Lowest level of an undecomino with hard, attractive and free walls

· A B C ·
· D E F ·
G H I J K

In the union of these 11 unit squares, a particle has the energy ∫|∇ψ|² + ∮αψ², so that ∂ψ/∂n + αψ = 0 on the boundary. Here α = 0 (free, or Neumann) along the bottom of GHIJK; α = −1 along the right of CF; and α = ∞ (hard, ψ = 0) on every other wall. Bound the lowest eigenvalue λ, in the continuum, and decide its sign. Also bound s = ∫ψ² over the wall with α = −1, for the normalized ground state.

Bounds are rounded outwards (lower ones down, upper ones up). Gaps and the bounds on s come from the printed numbers.

Along a straight run of squares, the energy per unit probability is at least the lowest level of an interval with the same length and end coefficients.

direction | runs | length | α at the ends | level ≥
along x | ABC, DEF | 3 | −1, ∞ | −0.990
along x | GHIJK | 5 | ∞, ∞ | 0.394
along y | ADH, BEI, CFJ | 3 | 0, ∞ | 0.274
along y | G, K | 1 | 0, ∞ | 2.467

No square's two runs are cheaper than A's, so slicing gives λ ≥ −0.716.

From above, try a piecewise bilinear ψ with these corner values:

 ·  0  0  0  0  ·
 ·  0  6 10 20  ·
 0  0 11 14  0  0
 0  6 12 13  7  0

Summed over A to K, ∫|∇ψ|² = (144 + 424 + 1600 + 496 + 196 + 984 + 144 + 532 + 28 + 718 + 196)/6 = 2731/3 and ∫ψ² = (144 + 784 + 2800 + 892 + 3880 + 4704 + 144 + 2152 + 5638 + 2944 + 196)/36 = 12139/18. The integral of ψ² is 800/3 where α = −1. So λ ≤ 11586/12139 ≤ 0.9545.

Hersch's method gives each shared edge its own number p, and adds p∫ψ² over that edge to the energy on one side and −p∫ψ² on the other, which changes nothing in total. Each square then separates into intervals with these Robin coefficients at their ends (α at walls), and λ is at least the lowest square's level. The table gives each interval's two coefficients and its ground state, with rounded constants and coordinates measured within the square, and adds up the exact levels, each rounded down.

square | x ends: ground state | y ends: ground state | level ≥
A | (∞, −1.1): sinh(0.553x) | (−0.8, ∞): sin(0.759(1−y)) | −0.307 + 0.576 = 0.269
B | (1.1, −1): sinh(0.985x + 1.4) | (−0.6, ∞): sin(1.05(1−y)) | −0.970 + 1.108 = 0.138
C | (1, −1): exp(x) | (−0.6, ∞): sin(1.05(1−y)) | −1.000 + 1.108 = 0.108
D | (∞, −0.9): sin(0.542x) | (−0.5, 0.8): sinh(0.302(1−y) + 0.40) | 0.294 − 0.091 = 0.203
E | (0.9, −0.6): sinh(0.467x + 0.58) | (−0.1, 0.6): cos(0.613y + 0.16) | −0.219 + 0.375 = 0.156
F | (0.6, −1): cosh(1.07x + 0.64) | (0.9, 0.6): cos(1.15y − 0.67) | −1.142 + 1.315 = 0.173
G | (∞, −1.6): sinh(1.43x) | (0, ∞): cos(πy/2) | −2.031 + 2.467 = 0.436
H | (1.6, −0.7): sinh(0.412x + 0.26) | (0, 0.5): cos(0.653y) | −0.170 + 0.426 = 0.256
I | (0.7, −0.3): sin(0.409x + 0.53) | (0, 0.1): cos(0.311y) | 0.167 + 0.096 = 0.263
J | (0.3, 1.6): cos(1.18x − 0.25) | (0, −0.9): cosh(1.12y) | 1.398 − 1.247 = 0.151
K | (−1.6, ∞): sinh(1.43(1−x)) | (0, ∞): cos(πy/2) | −2.031 + 2.467 = 0.436

Hence λ ≥ 0.108, set by C. Subdividing tightens this. Each row below uses the optimal p on its grid for the lower bound, and Rayleigh–Ritz with piecewise biquadratic functions for the upper one. The best trial state's kinetic energy is 1.51. Graded parts grow as 1:3:5:… from both ends.

parts per side | numbers p | functions | lower | upper | gap/kinetic energy | time
1 | 14 | 41 | 0.178 | 0.610 | 29% | 7 ms
2 equal | 72 | 171 | 0.273 | 0.550 | 18% | 20 ms
4 graded | 320 | 695 | 0.368 | 0.495 | 8.4% | 50 ms
8 graded | 1344 | 2799 | 0.418 | 0.473 | 3.6% | 0.2 s
16 graded | 5504 | 11231 | 0.441 | 0.464 | 1.5% | 0.7 s

The attraction is too weak to pull λ below zero, which the printed certificate is the first to prove.

If α = −1 is changed to β, the old ground state shows that the new level is at most 0.464 + (β + 1)s.

β | lower | upper | hence
−1.5 | −0.447 | −0.405 | s ≤ 1.83
−1.1 | 0.314 | 0.350 | s ≤ 1.50
−0.9 | 0.530 | 0.561 | s ≥ 0.660
−0.5 | 0.756 | 0.777 | s ≥ 0.584

The best biquadratic trial state has s = 1.05.